Local-energy lower bounds in the S sector of charges −3, −2, +4 with masses 1, 2, 2

Particles 1, 2 and 3 have charges −3, −2, +4 and masses 1, 2, 2, and move in continuous space. With ħ = 1,
H = p₁²/2 + p₂²/4 + p₃²/4 − 12/r₁ − 8/r₂ + 6/r₁₂,
where r₁ and r₂ are measured from particle 3 and p₃ = −p₁ − p₂.
The S sector has L = 0 and even parity. Its continuum starts at E∞ = −48, the 1s energy of the pair (1, 3), whose reduced mass is 2/3. Bound the bottom E₁ of its spectrum from below without knowing any higher level, with gaps relative to the binding energy B = E∞ − E₁.

Bounds and the final range are rounded outwards (lower ends down, upper ends up). Gaps come from the printed numbers.

Barta's inequality. Take φ = exp(−S), which needn't be normalizable. Writing ψ = φf gives ⟨H⟩ = ∫ |φ|² Σᵢ|∇ᵢf|²/(2mᵢ) + ⟨Hφ/φ⟩, so E₁ is at least the infimum of the local energy Hφ/φ = V + Σᵢ(ΔᵢS − |∇ᵢS|²)/(2mᵢ). The poles of the potential V cancel if S's slope in each distance is exactly that pair's reduced mass times its attraction, here (2/3) × 12, 1 × 8 and −(2/3) × 6. That gives S₀ = 8r₁ + 8r₂ − 4r₁₂ and, with θᵢ the angle at particle i,
Hφ/φ = −92 + 32 cos θ₁ + 16 cos θ₂ − 32 cos θ₃.
This is least on a straight line, since a stationary triangle would need all three cosines' coefficients to share a strict sign. With particle 1, 2 or 3 in the middle it is −140, −108 or −12, so E₁ ≥ −140. Dropping the repulsion and p₃² gives −136, which is better. From above, 126 Hylleraas terms give E₁ ≤ −54.605, which sets the scale B ≈ 6.605.

Cubic corrections. Take S = S₀ + P/(ℓ² + r₁² + r₂²) with ℓ = 0.3, where the cubic P leaves those slopes unchanged wherever two particles meet. Hφ/φ is concave in P, so the best P solves a convex problem. Its terms were dropped one at a time, always the one least missed on a sample of triangles. The table admits them in the reverse order, and gives the best bound so far:
term added | E₁ ≥ | gap/B
r₁₂² | −140 | 13
r₂(r₁² − r₁₂²) | −109.6 | 8.3
r₁³ | −94.5 | 6.0
r₁₂³ | −94.2 | 6.0
r₂³ | −93 | 5.8
r₁(r₂² − r₁₂²) | −91.5 | 5.6
[r₁r₂(r₁ + r₂ − r₁₂) + r₁₂(r₁² + r₂²)/2] | −81.4 | 4.1
r₁² | −79.6 | 3.8
r₂² | −77.9 | 3.5
r₁₂(r₁² − r₂²) | −77.8 | 3.5
With all the terms, ℓ = 0.05 gives −88.4, ℓ = 0.1 gives −83.2, ℓ = 0.6 gives −83.9 and ℓ = 2 gives −112.8.

Certificates. Clearing denominators turns Hφ/φ − E into a polynomial of degree 11, and its Bernstein coefficients are checked to be nonnegative on boxes of size and shape that cover all triangles, however large. With P's coefficients rounded, which can cost a little,
P = 0.86r₁₂² − 3.3r₂(r₁² − r₁₂²) proves E₁ ≥ −110.8;
P = 1.1r₁₂² − 2.3r₁³ − 1.8r₂(r₁² − r₁₂²) proves E₁ ≥ −94.8;
P = 0.555r₁² + 0.738r₂² + 1.05r₁₂² − 5.02r₁³ − 5.04r₂³ − 2.96r₁₂³ − 3.94r₁(r₂² − r₁₂²) − 4.84r₂(r₁² − r₁₂²) + 4.76[r₁r₂(r₁ + r₂ − r₁₂) + r₁₂(r₁² + r₂²)/2] proves E₁ ≥ −77.9. On a few triangles, the local energy of S₀ compares as follows with that for the last P, whose three parts use the unrounded slopes:
r₁, r₂, r₁₂ | Hφ/φ for S₀ | S's three slopes | V | terms linear in S | quadratic term | Hφ/φ
0.1, 0.2, 0.1 | −140 | 7.70, 6.37, −1.02 | −100 | 134 | −95 | −61
0.1, 0.2, 0.3 | −12 | 8.04, 7.35, 0.799 | −140 | 145 | −56 | −51
0.1, 0.5, 0.4 | −140 | 7.82, 2.65, 1.86 | −121 | 126 | −50 | −45
0.2, 0.1, 0.1 | −108 | 5.77, 8.11, −1.15 | −80.0 | 105.7 | −80.2 | −54.5
0.3, 0.4, 0.5 | −60 | 5.29, 4.46, 1.80 | −48 | 25 | −42 | −65
0.4, 0.5, 0.1 | −140 | 6.17, 4.95, −2.11 | 14 | 8 | −67 | −45
0.5, 0.2, 0.4 | −88 | 2.43, 7.97, 1.22 | −49 | 47 | −45 | −47
0.6, 0.8, 1 | −60 | 5.05, 3.90, 1.31 | −24 | 9 | −34 | −49

What holds the cubic bound down at ℓ = 0.3. The dual optimum (uncertified) is a distribution over the triangles where Hφ/φ is least. Each row merges nearby triangles and shows the heaviest:
weight | r₁, r₂, r₁₂
51% | 0.189, 0.257, 0.373
19% | 0.0936, 0.0936, ≈ 0 (flat)
12% | infinitely large, as 1.00 : 1.00 : ≈ 0 (flat)
8% | infinitely large, as ≈ 0 : 1.00 : 1.00 (flat)
7% | 0.204, ≈ 0, 0.204 (flat)
3% | ≈ 0, 0.242, 0.242 (flat)
< 1% | all others

Higher degrees. Take S = S₀ + P/(ℓ² + r₁² + r₂²)ⁿ, with P of degree 2n + 1 and ℓ from a coarse scan:
n | coefficients | ℓ | E₁ ≥ | gap/B | seconds
1 | 10 | 0.3 | −77.8 | 3.5 | 1
2 | 40 | 0.3 | −57.84 | 0.49 | 6
3 | 98 | 0.2 | −55.202 | 0.090 | 40
So −55.202 ≤ E₁ ≤ −54.605. The binding energy lies between 6.605 and 7.202.